At which order in the interaction does each density-matrix bound fail? NClN⁺, (10e, 9o)

The model geometry is linear, with these bond lengths in Å: each N–Cl 1.46. H is the Coulomb Hamiltonian of 10 electrons in the 9 active orbitals of a ¹Ag CASSCF/cc-pVDZ solution, with 10 inner orbitals (5 ag, 3 b₁u, 1 b₂u, 1 b₃u) kept full. The orbitals listed are the canonical Hartree–Fock orbitals of this H. This finite model is defined by its integrals in double precision, and its lower bounds say nothing about the continuum.

Orbitals (D2h labels; main atomic weights):
1 (b₂u), 2 (b₃u): π(N–Cl); Cl 3p 71%, N 2p 28%
3 (b₁u): σ(N–Cl); N 2p 59%, Cl 3p 27%
4 (b₂g), 5 (b₃g): nonbonding π; N 2p 96%
6 (b₂u), 7 (b₃u): π*(N–Cl); N 2p 71%, Cl 3p 29%
8 (ag): σ*(N–Cl); N 2p 68%, Cl 3s 24%
9 (b₁u): σ*(N–Cl); N 2p 38%, Cl 3p 36%, non-valence 12%

The determinant Φ with occupations |222220000⟩ lies at −567.5733 hartree. E is H's lowest singlet eigenvalue, in millihartree (mEh) from there, and −E will be called the correlation energy. Now let F be Φ's Fock operator and H(λ) = F + λ(H − F), with integrals again in double precision. E(λ) is its lowest singlet eigenvalue minus ⟨Φ|H(λ)|Φ⟩. How do the lower bounds on E(λ)/λ² depend on λ?

Energy bounds are rounded outwards (lower ones down, upper ones up). The gaps and percentages that follow come from the printed numbers.

⟨H⟩ is linear in the one- and two-electron density matrices (the moments), so its minimum under conditions that every state obeys is a lower bound, here certified in interval arithmetic. The minimizing moments are called the optimum. With annihilators a, occupations n = a†a and their total N, ⟨B†B⟩ ≥ 0 for any linear combination B of monomials aa (D), a†a† (Q) or a†a (G). For aaa (T1) or a†aa (T2), the three-electron terms cancel in ⟨B†B + BB†⟩ ≥ 0. The moments are spin-invariant, and obey the sum rules ⟨X(N − 10)⟩ = ⟨XS_z⟩ = 0 for X = 1 or a†a.

The orbital energies are −1010, −1010, −966, −725, −725, −248, −248, −215, 527 mEh. As λ → 0, E/λ² tends to the MP2 energy. In it, moving electrons i,j → a,b gives −c(x² + y² − xy)/Δ, with the repulsion integrals x = (i,a|j,b) and y = (i,b|j,a), the rise Δ in orbital energies, and c = 1, 2 or 4 orderings of the indices. The largest terms are:
4,5 → 6,7: (4,6|5,7) = −13 and (4,7|5,6) = −156, so −4×(13² + 156² − 13×156)/954 = −94.2
3,4 → 7,8: (3,7|4,8) = 9 and (3,8|4,7) = 131, so −4×(9² + 131² − 9×131)/1228 = −52.3
3,5 → 6,8: (3,6|5,8) = −9 and (3,8|5,6) = −131, so −4×(9² + 131² − 9×131)/1228 = −52.3
4,4 → 7,7: (4,7|4,7) = 182, so −182²/954 = −34.7
5,5 → 6,6: (5,6|5,6) = 182, so −182²/954 = −34.7
3,3 → 8,8: (3,8|3,8) = 135, so −135²/1502 = −12.1
1,2 → 6,7: (1,6|2,7) = −65 and (1,7|2,6) = −10, so −4×(65² + 10² − 65×10)/1524 = −9.6
From unrounded integrals, all terms add up to −320.55 (uncertified).

Bounds on E/λ², from above by the numerically exact full-CI state Ψ, with each gap as a share of that correlation energy. Pauli caps each spin orbital at one electron, and – was not solved. At λ = 2, the lowest state is no longer one that resembles Φ.
λ | weight of Φ | upper | D+Pauli | DQ | DG | DQG | DQG+T1 | DQG+T1+T2
1/32 | 0.99973 | −316.19 | −101990 (32156%) | −1561 (394%) | −345.1 (9.1%) | −325.50 (2.9%) | −319.39 (1.0%) | –
1/16 | 0.99894 | −312.09 | −52934 (16861%) | −1577 (405%) | −341.4 (9.4%) | −321.68 (3.1%) | −315.48 (1.1%) | –
1/8 | 0.9960 | −304.5928 | −28314 (9196%) | −1612 (429%) | −334.8 (9.9%) | −314.99 (3.4%) | −308.59 (1.3%) | −304.6265 (0.011%)
1/4 | 0.9852 | −291.9612 | −15892 (5343%) | −1700 (482%) | −324.2 (11%) | −304.58 (4.3%) | −297.73 (2.0%) | −292.1127 (0.052%)
1/2 | 0.9473 | −274.065 | −9641 (3418%) | −1917 (599%) | −310.7 (13%) | −291.92 (6.5%) | −284.13 (3.7%) | −274.722 (0.24%)
1 | 0.793 | −260.03 | −6322 (2331%) | −2122 (716%) | −308.4 (19%) | −289.8 (11%) | −279.15 (7.4%) | −263.32 (1.3%)
2 | 0.019 | −359.80 | −3983 (1007%) | −1828 (408%) | −417.6 (16%) | −395.1 (9.8%) | −381.9 (6.1%) | −366.95 (2.0%)
−1/2 | 0.8623 | −443.96 | −17230 (3781%) | −1589 (258%) | −495.2 (12%) | −485.9 (9.4%) | −473.1 (6.6%) | −447.80 (0.86%)
−1 | 0.334 | −652.15 | −10270 (1475%) | −3113 (377%) | −726.8 (11%) | −724.5 (11%) | −710.5 (8.9%) | −666.60 (2.2%)
seconds at λ = 1 | – | – | 0.06 | 0.09 | 0.1 | 0.2 | 0.4 | 1.9

If a gap in E goes as λᵖ, then doubling λ multiplies the gap in E/λ² by 2ᵖ⁻².
conditions | λ | p
D+Pauli | 1/32 to 1/16 | 2 + log₂(52621.91/101673.81) = 1.0
DQ | 1/32 to 1/16 | 2 + log₂(1264.91/1244.81) = 2.0
DG | 1/32 to 1/16 | 2 + log₂(29.31/28.91) = 2.0
DQG | 1/32 to 1/16 | 2 + log₂(9.59/9.31) = 2.0
DQG+T1 | 1/32 to 1/16 | 2 + log₂(3.39/3.20) = 2.1
DQG+T1+T2 | 1/8 to 1/4 | 2 + log₂(0.1515/0.0337) = 4.2
To judge by these couplings: D+Pauli fails already at first order; DQ, DG, DQG and DQG+T1 get the second-order (MP2) term wrong; DQG+T1+T2 has an error that falls much faster than λ².

An eigenvalue is the least value of a condition's mean square over B with coefficients of norm 1. These are uncertified, like the moments below (– if above −10⁻⁵).
λ | 1/8 | 1/4 | 1/2 | 1 | 2 | −1/2 | −1
G at the DQ optimum | −0.14 | −0.47 | −1.3 | −1.8 | −2.9 | −0.94 | −3.0
T1 at the DQG optimum | −0.00009 | −0.00042 | −0.0021 | −0.016 | −0.11 | −0.0020 | −0.010
T2 at the DQG optimum | −0.00014 | −0.00064 | −0.0030 | −0.023 | −0.17 | −0.012 | −0.098

At λ = 1/4, the DQ optimum violates G, for example on orbitals 4, 5 [nonbonding π] and 6, 7 [π*(N–Cl)]. Take B₁ = a†₆↑a₅↑, B₂ = a†₅↓a₆↓ and B₃ = a†₄↑a₇↑.
rounded mean of | Ψ | DQ
B₁†B₁ = n₅↑(1−n₆↑) = n₅↑ − n₅↑n₆↑ | 0.994 | 0.969
B₂†B₂ = (1−n₅↓)n₆↓ = n₆↓ − n₅↓n₆↓ | 0.005 | 0.031
B₃†B₃ = (1−n₄↑)n₇↑ = n₇↑ − n₄↑n₇↑ | 0.005 | 0.031
B₁†B₂ = a†₅↑a₆↑a†₅↓a₆↓ = a†₅↑a†₅↓a₆↓a₆↑ | −0.045 | −0.174
B₁†B₃ = a†₅↑a₆↑a†₄↑a₇↑ = −a†₄↑a†₅↑a₇↑a₆↑ | 0.032 | 0.176
B₂†B₃ = a†₆↓a₅↓a†₄↑a₇↑ = −a†₄↑a†₆↓a₇↑a₅↓ | −0.004 | 0.000
For B = B₁ + 2B₂ − 2B₃, the last column gives ⟨B†B⟩ = 0.969 + 4×0.031 + 4×0.031 − 4×0.174 − 4×0.176 − 8×0.000 = −0.183, against 0.758 in Ψ.

At λ = 1/4, the DQG optimum violates T1, for example on orbitals 2 [π(N–Cl)], 4 [nonbonding π] and 7 [π*(N–Cl)]. Take B₁ = a₄↑a₂↓a₂↑ and B₂ = a₇↓a₇↑a₄↑ (braces are anticommutators).
rounded mean of | Ψ | DQG
{B₁†, B₁} = n₂↑n₂↓n₄↑ + (1−n₂↑)(1−n₂↓)(1−n₄↑) = 1 − n₂↑ − n₂↓ − n₄↑ + n₂↑n₂↓ + n₂↑n₄↑ + n₂↓n₄↑ | 0.99365 | 0.99368
{B₂†, B₂} = n₄↑n₇↑n₇↓ + (1−n₄↑)(1−n₇↑)(1−n₇↓) | 0.00026 | 0.00014
{B₁†, B₂} = [n₄↑ + (1−n₄↑)]a†₂↑a†₂↓a₇↓a₇↑ = a†₂↑a†₂↓a₇↓a₇↑ | −0.01352 | −0.01590
In the last column the cross term's size exceeds the Cauchy–Schwarz limit √(0.99368×0.00014) = 0.01179. For B = B₁ + 44B₂, ⟨B†B + BB†⟩ = 0.99368 + 1936×0.00014 − 88×0.01590 = −0.13448, against 0.30725 in Ψ.

At λ = 1/4, the DQG optimum violates T2, for example on orbitals 3 [σ(N–Cl)] and 8, 9 [σ*(N–Cl)]. Take B₁ = a†₈↓a₉↑a₃↑ and B₂ = a†₉↓a₈↑a₃↑.
rounded mean of | Ψ | DQG
{B₁†, B₁} = n₃↑(1−n₈↓)n₉↑ + (1−n₃↑)n₈↓(1−n₉↑) = n₈↓ − n₃↑n₈↓ + n₃↑n₉↑ − n₈↓n₉↑ | 0.00047 | 0.00068
{B₂†, B₂} = n₃↑n₈↑(1−n₉↓) + (1−n₃↑)(1−n₈↑)n₉↓ | 0.00014 | 0.00004
{B₁†, B₂} = −[n₃↑ + (1−n₃↑)]a†₉↑a†₉↓a₈↓a₈↑ = −a†₉↑a†₉↓a₈↓a₈↑ | −0.00018 | −0.00039
In the last column the cross term's size exceeds the Cauchy–Schwarz limit √(0.00068×0.00004) = 0.00016. For B = B₁ + 2B₂, ⟨B†B + BB†⟩ = 0.00068 + 4×0.00004 − 4×0.00039 = −0.00072, against 0.00031 in Ψ.

At λ = 2, the DQ optimum violates G, for example on orbitals 5 [nonbonding π] and 8 [σ*(N–Cl)]. Take B₁ = a†₅↑a₈↑ and B₂ = a†₈↓a₅↓.
rounded mean of | Ψ | DQ
B₁†B₁ = (1−n₅↑)n₈↑ = n₈↑ − n₅↑n₈↑ | 0.270 | −0.250
B₂†B₂ = n₅↓(1−n₈↓) = n₅↓ − n₅↓n₈↓ | 0.292 | −0.250
B₁†B₂ = a†₈↑a₅↑a†₈↓a₅↓ = a†₈↑a†₈↓a₅↓a₅↑ | −0.012 | −1.019
The last column's −0.250 for B₁ is already impossible, and the cross term makes it worse. For B = B₁ + B₂, ⟨B†B⟩ = −0.250 − 0.250 − 2×1.019 = −2.538, against 0.538 in Ψ.

At λ = −1, the DG optimum violates Q, for example on orbitals 1 [π(N–Cl)], 3 [σ(N–Cl)], 6 [π*(N–Cl)] and 8 [σ*(N–Cl)]. Take B₁ = a†₈↑a†₈↓, B₂ = a†₆↑a†₆↓, B₃ = a†₃↑a†₃↓ and B₄ = a†₁↑a†₁↓.
rounded mean of | Ψ | DG
B₁†B₁ = (1−n₈↑)(1−n₈↓) = 1 − n₈↑ − n₈↓ + n₈↑n₈↓ | 0.674 | 0.688
B₂†B₂ = (1−n₆↑)(1−n₆↓) = 1 − n₆↑ − n₆↓ + n₆↑n₆↓ | 0.517 | 0.564
B₃†B₃ = (1−n₃↑)(1−n₃↓) = 1 − n₃↑ − n₃↓ + n₃↑n₃↓ | 0.061 | 0.070
B₄†B₄ = (1−n₁↑)(1−n₁↓) = 1 − n₁↑ − n₁↓ + n₁↑n₁↓ | 0.003 | 0.013
B₁†B₂ = a₈↓a₈↑a†₆↑a†₆↓ = a†₆↑a†₆↓a₈↓a₈↑ | 0.003 | 0.022
B₁†B₃ = a₈↓a₈↑a†₃↑a†₃↓ = a†₃↑a†₃↓a₈↓a₈↑ | 0.176 | 0.205
B₁†B₄ = a₈↓a₈↑a†₁↑a†₁↓ = a†₁↑a†₁↓a₈↓a₈↑ | 0.011 | 0.052
B₂†B₃ = a₆↓a₆↑a†₃↑a†₃↓ = a†₃↑a†₃↓a₆↓a₆↑ | 0.004 | 0.029
B₂†B₄ = a₆↓a₆↑a†₁↑a†₁↓ = a†₁↑a†₁↓a₆↓a₆↑ | 0.038 | 0.084
B₃†B₄ = a₃↓a₃↑a†₁↑a†₁↓ = a†₁↑a†₁↓a₃↓a₃↑ | 0.004 | 0.006
For B = B₁ + B₂ − 3B₃ − 5B₄, the last column gives ⟨B†B⟩ = 0.688 + 0.564 + 9×0.070 + 25×0.013 + 2×0.022 − 6×0.205 − 10×0.052 − 6×0.029 − 10×0.084 + 30×0.006 = −0.333, against 0.371 in Ψ.

The DQ gap is 38 times the DG gap with repulsion (λ = 1), and 33 times it with attraction (λ = −1).